The dipole polarizability of a state bound exactly at threshold, in two dimensions

One particle moves in the 2D continuum with H = −½∇² + V and V = (72r² − 12)/(1 + r²)². The positive function ψ = (1 + r²)⁻⁶ solves Hψ = Eψ with E = 0, and so is the ground state. For W = r cos φ, bound α = 2⟨Wψ|(H − E)⁻¹|Wψ⟩/⟨ψ|ψ⟩ from both sides, using only averages in ψ. Bounds are rounded outwards. Widths are taken from the printed bounds; other table entries, intermediate steps and diagnostics use unrounded values.

As an exception, percentages come from the printed numbers.

The density ψ² has ⟨r²⟩ = 1/10 and ⟨r⁴⟩ = 1/45. With u = rψ′/ψ, ⟨u²⟩ = 24/13, ⟨u²r²⟩ = 36/65 and ⟨u²r⁴⟩ = 16/65, and by parts ⟨2urᵏ⟩ = −(k + 2)⟨rᵏ⟩. The angular factor Y = cos φ has mean square 1/2, and −r²∇²Y = Y.

For a trial response Fψ, the energy above E is ½⟨|∇F|²⟩, so Hylleraas's principle reads α ≥ ⟨4FW − |∇F|²⟩. With F = f(r)Y this is (1/2)⟨4fr − f′² − f²/r²⟩. The best multiple of r gives Kirkwood's α ≥ (1/2)×(1/5)²/2 = 1/100 = 0.01. Adding r³ gives the matrix [2, 2/5; 2/5, 2/9] and source v = (1/5, 2/45), so f = 3r/32 + r³/32 and α ≥ (1/2)×(29/1440) = 29/2880 ≈ 0.010069.

From above, take any flow J that carries the induced charge, −∇·(ψ²J) = 2ψ²W. Then ⟨4FW − |∇F|²⟩ = ⟨|J|² − |J − ∇F|²⟩, so α ≤ ⟨|J|²⟩ (Thomson's principle), with no need for a gap. For J = aY r̂ + br∇Y, any a(r) fixes b = 2r² + ra′ + (1 + 2u)a, and α ≤ (1/2)⟨a² + b²⟩. A purely angular flow gives α ≤ 2⟨r⁴⟩ = 2/45 ≈ 0.04445. For a = c, the bound is (1/2)[4/45 − 2×(3/5)c + Bc²], with B = 4×(24/13) − 2 = 70/13. At c = 39/350 it is α ≤ 347/31500 ≈ 0.01102. Two terms have B = [70/13, 66/65; 66/65, 238/585] and the source 3v, so a = 3/32 + 3r²/32 and α ≤ 29/2880 ≈ 0.010070.

With n terms on each side (powers 1, 3, 5, 7, … in f, and one lower in a):
n | ms | α ≥ | α ≤ | width/α
1 | 0.5 | 0.0100 | 0.0111 | 11%
2 | 1 | 29/2880 | 29/2880 | 0

The bounds meet, so J = ∇F and α is exact. Kirkwood's value, 1/100, is 0.69% too low. The continuum starts at E itself, so no bound that divides by a gap applies.